The dipole polarizability of Hulthén's screened hydrogen atom (screening 1/3), in three dimensions

One particle moves in the 3D continuum with H = −½∇² + V and V = −(1/3)/(exp(r/3) − 1). The positive function ψ = [exp(−5r/6) − exp(−7r/6)]/r solves Hψ = Eψ with E = −25/72, and so is the ground state. For W = r cos θ, bound α = 2⟨Wψ|(H − E)⁻¹|Wψ⟩/⟨ψ|ψ⟩ from both sides, using only averages in ψ. Bounds are rounded outwards. Widths are taken from the printed bounds; other table entries, intermediate steps and diagnostics use unrounded values.

As an exception, percentages come from the printed numbers.

The density ψ² has ⟨r⟩ = 107/70, ⟨r²⟩ = 7669/2450, ⟨r³⟩ ≈ 8.05055 and ⟨r⁴⟩ ≈ 24.9633. With u = rψ′/ψ, ⟨u²⟩ = 215/72, ⟨u²r⟩ = 12781/1680 and ⟨u²r²⟩ = 98153/4200, and by parts ⟨2urᵏ⟩ = −(k + 3)⟨rᵏ⟩. The angular factor Y = cos θ has mean square 1/3, and −r²∇²Y = 2Y.

For a trial response Fψ, the energy above E is ½⟨|∇F|²⟩, so Hylleraas's principle reads α ≥ ⟨4FW − |∇F|²⟩. With F = f(r)Y this is (1/3)⟨4fr − f′² − 2f²/r²⟩. The best multiple of r gives Kirkwood's α ≥ (1/3)×(7669/1225)²/3 ≈ 4.354. Adding r² gives the matrix [3, 214/35; 214/35, 23007/1225] and source v = (7669/1225, 1380669/85750), so f = 23436r/23225 + 34387r²/65030 and α ≥ (1/3)×14.8313 ≈ 4.9437.

From above, take any flow J that carries the induced charge, −∇·(ψ²J) = 2ψ²W. Then ⟨4FW − |∇F|²⟩ = ⟨|J|² − |J − ∇F|²⟩, so α ≤ ⟨|J|²⟩ (Thomson's principle), with no need for a gap. For J = aY r̂ + br∇Y, any a(r) fixes 2b = 2r² + ra′ + (2 + 2u)a, and α ≤ (1/3)⟨a² + 2b²⟩. A purely angular flow gives α ≤ (2/3)⟨r⁴⟩ ≈ 16.65. For a = c, the bound is (1/6)[99.8534 − 2×(23007/1225)c + Bc²], with B = 4×(215/72) − 6 = 107/18. At c = 414126/131075 it is α ≤ 6.753. Two terms have B = [107/18, 5077/420; 5077/420, 124969/3675] and the source 3v, so a = 0.9776 + 1.073 r and α ≤ 4.9443.

With n terms on each side (powers 1, 2, 3, 4, … in f, and one lower in a):
n | ms | α ≥ | α ≤ | width/α
1 | 0.9 | 4.35 | 6.76 | 49%
2 | 2 | 4.94377 | 4.94428 | 0.010%
3 | 4 | 4.9438539 | 4.9438555 | 3.2×10⁻⁵%
4 | 6 | 4.943854077 | 4.943854110 | 6.7×10⁻⁷%

Before rounding, the width is exactly ⟨|J − ∇F|²⟩. The flow accounts for 75% of it at n = 1 and 84% at n = 2. Kirkwood's value, 4.35475, is 12% too low. Read backwards with the last row, Unsöld's α ≤ 2⟨W²⟩/Δ limits the gap Δ from E to this channel's spectrum to at most 0.4222, which says less than the continuum's threshold, 25/72 above E.